6 repelling beads joined by 9 springs

Classical beads a to f move in a plane. Each of the springs ab, ad, af, bc, cd, ce, cf, de, ef has the energy r²/2, and each of the 15 pairs of beads adds −ln r, r being their distance. Springs can cross. Enclose the lowest energy E₀.

Bounds are rounded outwards (lower ones down, upper ones up), the best c down, and energies in other dimensions up. Unless stated otherwise, gaps come from the printed bounds, and shares of the gap are rounded so that they add up.

For any w > 0, −ln r ≥ m(w) − wr²/2 with m = (1 + ln w)/2, and equality at w = 1/r². Giving each pair a weight w leaves Σ m(w) plus a quadratic form in the positions, with the matrix Ω = L − L(w), where L is the springs' graph Laplacian and L(w) that of the weights. So Ω ⪰ 0 proves E₀ ≥ Σ m(w).

Equal weights. The degrees are 3, 2, 4, 3, 3, 3, and det(λ − L) = λ(λ − 3)²(λ³ − 12λ² + 44λ − 46). Its lowest nonzero root, 1.7857, must cover the eigenvalue 6w of L(w), so w = 0.2976 (rounded down) and E₀ ≥ −1.60.

Paths. There are 9, 6 pairs at graph distances D = 1, 2. Try w = c/D². By Cauchy–Schwarz a pair's r² is at most D times the sum of r² along a shortest path, so it loads each spring there by c/D, shared equally among such paths. The loads, divided by c, are
bc: 1 + (7/3)/2 = 2.1667
ad af: 1 + (5/3)/2 = 1.8333
ab: 1 + (4/3)/2 = 1.6667
cd cf: 1 + (7/6)/2 = 1.5833
ce: 1 + 1/2 = 1.5
de ef: 1 + (5/6)/2 = 1.4167
Loads up to 1 keep Ω ⪰ 0, so c ≈ 0.4615. The unrounded c gives m ≈ 0.1134, −0.5797 and E₀ ≥ −2.46. Testing Ω directly allows c = 0.6289, for −0.14.

Free weights. E is convex in the Gram matrix of the beads, so its minimum in 5 dimensions is easy to find, and its unrounded distances give the best w, here rounded down.
pairs | D | r | w | m | r in 2D
ab | 1 | 1.276 | 0.613 | 0.2553 | 1.02
ad af | 1 | 1.417 | 0.498 | 0.1514 | 1.36–1.73
bc | 1 | 1.551 | 0.415 | 0.0603 | 1.71
cd cf | 1 | 1.158 | 0.746 | 0.3535 | 0.83–1.11
ce | 1 | 1.190 | 0.705 | 0.3252 | 1.18
de ef | 1 | 1.194 | 0.701 | 0.3224 | 1.17–1.23
ac | 2 | 1.409 | 0.503 | 0.1564 | 0.99
ae | 2 | 2.089 | 0.229 | −0.2370 | 2.07
bd bf | 2 | 2.137 | 0.218 | −0.2616 | 2.17–2.38
be | 2 | 2.690 | 0.138 | −0.4903 | 2.89
df | 2 | 1.547 | 0.417 | 0.0627 | 1.78
Ω has the diagonal 0.659, 0.398, 0.885, 0.42, 0.526, 0.42, and exact elimination finds only the positive pivots 0.659, 0.171, 0.01, 0.003, 0.003. So E₀ ≥ 1.26. Weights of 14 digits (<0.01 s) give 1.27, and with the best of 150 descents in 2D,
1.27 ≤ E₀ ≤ 1.66.

Relative to the spring energy, which the virial theorem fixes at 7.5, the gap is 43% with equal weights, 55% with paths, 24% with the best c and 5.2% with free weights. The relaxed optimum spans 3 dimensions (numerically), with Σx² = 4.48, 1.20, 1.01 along its principal axes. The trial has Σx² = 5.25, 1.77. Of the gap, from unrounded values, 10.9% is the quadratic form Ω, and the tangents lose 89.1%, led by the rows of ac (26.9%), cd (24.7%) and ad (12.7%). The best energies found in 1D (3.39) and in 3D (1.28) obey the same bound.